At which order in the interaction does each density-matrix bound fail? H₃PPH₂⁺, (8e, 8o)

The model geometry is Cs, with these bond lengths in Å: P1–P2 2.21; P1–H1, P1–H2 1.42; P2–H3, P2–H5 1.40; P2–H4 1.41. Angles: H4–P2–P1 119°, H3–P2–P1 110°, H1–P1–P2 91°. Dihedrals: H4–P2–P1–H1 47°, H3–P2–P1–H1 −75°, H5–P2–P1–H1 169°. H is the Coulomb Hamiltonian of 8 electrons in the 8 active orbitals of a ¹A′ CASSCF/cc-pVDZ solution, with 13 inner orbitals (10 a′, 3 a″) kept full. The orbitals listed are the canonical Hartree–Fock orbitals of this H. This finite model is defined by its integrals in double precision, and its lower bounds say nothing about the continuum.

Orbitals (Cs labels; main atomic weights):
1 (a′): σ(P–P, P–H); P2 3s 58%, H3/H5 1s 20%
2 (a″): σ(P2–H3, P2–H5); P2 3p 49%, H3/H5 1s 49%
3 (a′): σ(P2–H4); P2 3p 47%, H4 1s 32%
4 (a′): σ(P1–P2); P2 3p 49%, P1 3p 37%
5 (a′): σ*(P1–P2); P1 3p 46%, P2 3s 18%
6 (a″): σ*(P2–H3, P2–H5); H3/H5 1s 49%, P2 3p 46%
7 (a′): σ*(P2–H3, P2–H5); H3/H5 1s 49%, P2 3p 33%
8 (a′): σ*(P2–H4); H4 1s 40%, P2 3p 35%

The determinant Φ with occupations |22220000⟩ lies at −684.1216 hartree. E is H's lowest singlet eigenvalue, in millihartree (mEh) from there, and −E will be called the correlation energy. Now let F be Φ's Fock operator and H(λ) = F + λ(H − F), with integrals again in double precision. E(λ) is its lowest singlet eigenvalue minus ⟨Φ|H(λ)|Φ⟩. How do the lower bounds on E(λ)/λ² depend on λ?

Energy bounds are rounded outwards (lower ones down, upper ones up). The gaps and percentages that follow come from the printed numbers.

⟨H⟩ is linear in the one- and two-electron density matrices (the moments), so its minimum under conditions that every state obeys is a lower bound, here certified in interval arithmetic. The minimizing moments are called the optimum. With annihilators a, occupations n = a†a and their total N, ⟨B†B⟩ ≥ 0 for any linear combination B of monomials aa (D), a†a† (Q) or a†a (G). For aaa (T1) or a†aa (T2), the three-electron terms cancel in ⟨B†B + BB†⟩ ≥ 0. The moments are spin-invariant, and obey the sum rules ⟨X(N − 8)⟩ = ⟨XS_z⟩ = 0 for X = 1 or a†a.

The orbital energies are −1114, −799, −795, −705, 71, 259, 280, 313 mEh. As λ → 0, E/λ² tends to the MP2 energy. In it, moving electrons i,j → a,b gives −c(x² + y² − xy)/Δ, with the repulsion integrals x = (i,a|j,b) and y = (i,b|j,a), the rise Δ in orbital energies, and c = 1, 2 or 4 orderings of the indices. The largest terms are:
4,4 → 5,5: (4,5|4,5) = 81, so −81²/1552 = −4.2
2,2 → 6,6: (2,6|2,6) = 90, so −90²/2116 = −3.8
2,3 → 6,7: (2,6|3,7) = 46 and (2,7|3,6) = 41, so −4×(46² + 41² − 46×41)/2133 = −3.6
3,3 → 8,8: (3,8|3,8) = 82, so −82²/2216 = −3.0
2,2 → 7,7: (2,7|2,7) = 70, so −70²/2158 = −2.3
1,2 → 6,7: (1,6|2,7) = 29 and (1,7|2,6) = 37, so −4×(29² + 37² − 29×37)/2452 = −1.9
3,3 → 5,8: (3,5|3,8) = 38, so −2×38²/1974 = −1.5
From unrounded integrals, all terms add up to −41.51 (uncertified).

Bounds on E/λ², from above by the numerically exact full-CI state Ψ, with each gap as a share of that correlation energy. Pauli caps each spin orbital at one electron, and – was not solved.
λ | weight of Φ | upper | D+Pauli | DQ | DG | DQG | DQG+T1 | DQG+T1+T2
1/32 | 0.99998 | −41.914 | −37545 (89476%) | −167.4 (299%) | −52.13 (24%) | −49.96 (19%) | −43.450 (3.7%) | –
1/16 | 0.99992 | −42.325 | −18987 (44760%) | −167.8 (296%) | −52.66 (24%) | −50.47 (19%) | −43.858 (3.6%) | –
1/8 | 0.9997 | −43.1730 | −9713 (22398%) | −168.4 (290%) | −53.77 (25%) | −51.53 (19%) | −44.703 (3.5%) | −43.1735 (0.0012%)
1/4 | 0.9985 | −44.9866 | −5075 (11181%) | −170.0 (278%) | −56.14 (25%) | −53.80 (20%) | −46.516 (3.4%) | −44.9889 (0.0051%)
1/2 | 0.9930 | −49.1726 | −2753 (5499%) | −174.1 (254%) | −61.61 (25%) | −59.05 (20%) | −50.769 (3.2%) | −49.1850 (0.025%)
1 | 0.957 | −60.8373 | −1670 (2645%) | −190.8 (214%) | −76.96 (27%) | −73.70 (21%) | −63.10 (3.7%) | −60.9349 (0.16%)
2 | 0.392 | −125.52 | −1234 (883%) | −787 (527%) | −152.3 (21%) | −146.5 (17%) | −132.11 (5.3%) | −127.67 (1.7%)
−1/2 | 0.9963 | −36.0654 | −4677 (12868%) | −167.0 (363%) | −44.53 (23%) | −42.72 (18%) | −37.649 (4.4%) | −36.0705 (0.014%)
−1 | 0.988 | −31.9724 | −2719 (8404%) | −209.5 (555%) | −39.27 (23%) | −37.72 (18%) | −33.608 (5.1%) | −31.9907 (0.057%)
seconds at λ = 1 | – | – | 0.1 | 0.2 | 0.3 | 0.3 | 0.7 | 4.2

If a gap in E goes as λᵖ, then doubling λ multiplies the gap in E/λ² by 2ᵖ⁻².
conditions | λ | p
D+Pauli | 1/32 to 1/16 | 2 + log₂(18944.675/37503.086) = 1.0
DQ | 1/32 to 1/16 | 2 + log₂(125.475/125.486) = 2.0
DG | 1/32 to 1/16 | 2 + log₂(10.335/10.216) = 2.0
DQG | 1/32 to 1/16 | 2 + log₂(8.145/8.046) = 2.0
DQG+T1 | 1/32 to 1/16 | 2 + log₂(1.533/1.536) = 2.0
DQG+T1+T2 | 1/4 to 1/2 | 2 + log₂(0.0124/0.0023) = 4.4
To judge by these couplings: D+Pauli fails already at first order; DQ, DG, DQG and DQG+T1 get the second-order (MP2) term wrong; DQG+T1+T2 has an error that falls much faster than λ².

An eigenvalue is the least value of a condition's mean square over B with coefficients of norm 1. These are uncertified, like the moments below (– if above −10⁻⁵).
λ | 1/8 | 1/4 | 1/2 | 1 | 2 | −1/2 | −1
G at the DQ optimum | −0.012 | −0.049 | −0.19 | −0.73 | −3.0 | −0.14 | −0.51
T1 at the DQG optimum | −0.00007 | −0.00032 | −0.0015 | −0.0089 | −0.095 | −0.00079 | −0.0024
T2 at the DQG optimum | −0.00012 | −0.00054 | −0.0026 | −0.015 | −0.13 | −0.0013 | −0.0039

At λ = 1/4, the DQ optimum violates G, for example on orbitals 6, 7 [σ*(P2–H3, P2–H5)]. Take B₁ = a†₆↑a₇↓ and B₂ = a†₇↑a₆↓.
rounded mean of | Ψ | DQ
B₁†B₁ = (1−n₆↑)n₇↓ = n₇↓ − n₆↑n₇↓ | 0.0002 | −0.0003
B₂†B₂ = n₆↓(1−n₇↑) = n₆↓ − n₆↓n₇↑ | 0.0002 | −0.0003
B₁†B₂ = a†₇↓a₆↑a†₇↑a₆↓ = −a†₇↑a†₇↓a₆↓a₆↑ | −0.0002 | −0.0015
The last column's −0.0003 for B₁ is already impossible, and the cross term makes it worse. For B = B₁ + B₂, ⟨B†B⟩ = −0.0003 − 0.0003 − 2×0.0015 = −0.0036, against 0.0000 in Ψ.

At λ = 1/4, the DQG optimum violates T1, for example on orbitals 1 [σ(P–P, P–H)], 6 [σ*(P2–H3, P2–H5)] and 8 [σ*(P2–H4)]. For B = a₈↑a₆↓a₁↑ (braces are anticommutators), {B†, B} = n₁↑n₆↓n₈↑ + (1−n₁↑)(1−n₆↓)(1−n₈↑) = 1 − n₁↑ − n₆↓ − n₈↑ + n₁↑n₆↓ + n₁↑n₈↑ + n₆↓n₈↑ has the mean 0.00015 in Ψ, but −0.00006 in that optimum.

At λ = 2, the DQ optimum violates G, for example on orbitals 2 [σ(P2–H3, P2–H5)] and 6 [σ*(P2–H3, P2–H5)]. For B = a†₂↑a₆↑, B†B = (1−n₂↑)n₆↑ = n₆↑ − n₂↑n₆↑ has the mean 0.135 in Ψ, but −1.000 in that optimum.

At λ = 2, the DQG optimum violates T1, for example on orbitals 1 [σ(P–P, P–H)], 3 [σ(P2–H4)], 4 [σ(P1–P2)], 5 [σ*(P1–P2)] and 8 [σ*(P2–H4)]. Take B₁ = a₈↑a₄↑a₃↑, B₂ = a₈↑a₃↑a₁↑ and B₃ = a₈↑a₅↑a₄↑.
rounded mean of | Ψ | DQG
{B₁†, B₁} = n₃↑n₄↑n₈↑ + (1−n₃↑)(1−n₄↑)(1−n₈↑) = 1 − n₃↑ − n₄↑ − n₈↑ + n₃↑n₄↑ + n₃↑n₈↑ + n₄↑n₈↑ | 0.050 | 0.022
{B₂†, B₂} = n₁↑n₃↑n₈↑ + (1−n₁↑)(1−n₃↑)(1−n₈↑) | 0.054 | 0.020
{B₃†, B₃} = n₄↑n₅↑n₈↑ + (1−n₄↑)(1−n₅↑)(1−n₈↑) | 0.042 | 0.014
{B₁†, B₂} = −[n₃↑n₈↑ − (1−n₃↑)(1−n₈↑)]a†₄↑a₁↑ = (1 − n₃↑ − n₈↑)a†₄↑a₁↑ | −0.019 | −0.024
{B₁†, B₃} = −[n₄↑n₈↑ − (1−n₄↑)(1−n₈↑)]a†₃↑a₅↑ = (1 − n₄↑ − n₈↑)a†₃↑a₅↑ | −0.002 | −0.017
{B₂†, B₃} = [n₈↑ + (1−n₈↑)]a†₁↑a†₃↑a₅↑a₄↑ = a†₁↑a†₃↑a₅↑a₄↑ | −0.001 | −0.009
For B = B₁ + B₂ + B₃, the last column gives ⟨B†B + BB†⟩ = 0.022 + 0.020 + 0.014 − 2×0.024 − 2×0.017 − 2×0.009 = −0.044, against 0.102 in Ψ.

At λ = −1, the DG optimum violates Q, for example on orbitals 3 [σ(P2–H4)], 4 [σ(P1–P2)] and 5 [σ*(P1–P2)]. Take B₁ = a†₅↑a†₅↓, B₂ = a†₄↑a†₄↓ and B₃ = a†₃↑a†₃↓.
rounded mean of | Ψ | DG
B₁†B₁ = (1−n₅↑)(1−n₅↓) = 1 − n₅↑ − n₅↓ + n₅↑n₅↓ | 0.9953 | 0.9952
B₂†B₂ = (1−n₄↑)(1−n₄↓) = 1 − n₄↑ − n₄↓ + n₄↑n₄↓ | 0.0021 | 0.0021
B₃†B₃ = (1−n₃↑)(1−n₃↓) = 1 − n₃↑ − n₃↓ + n₃↑n₃↓ | 0.0019 | 0.0018
B₁†B₂ = a₅↓a₅↑a†₄↑a†₄↓ = a†₄↑a†₄↓a₅↓a₅↑ | 0.0383 | 0.0443
B₁†B₃ = a₅↓a₅↑a†₃↑a†₃↓ = a†₃↑a†₃↓a₅↓a₅↑ | 0.0121 | 0.0105
B₂†B₃ = a₄↓a₄↑a†₃↑a†₃↓ = a†₃↑a†₃↓a₄↓a₄↑ | 0.0009 | −0.0012
For B = B₁ − 14B₂ − 9B₃, the last column gives ⟨B†B⟩ = 0.9952 + 196×0.0021 + 81×0.0018 − 28×0.0443 − 18×0.0105 − 252×0.0012 = −0.1792, against 0.4974 in Ψ.

The DQ gap is 8.1 times the DG gap with repulsion (λ = 1), and 24 times it with attraction (λ = −1).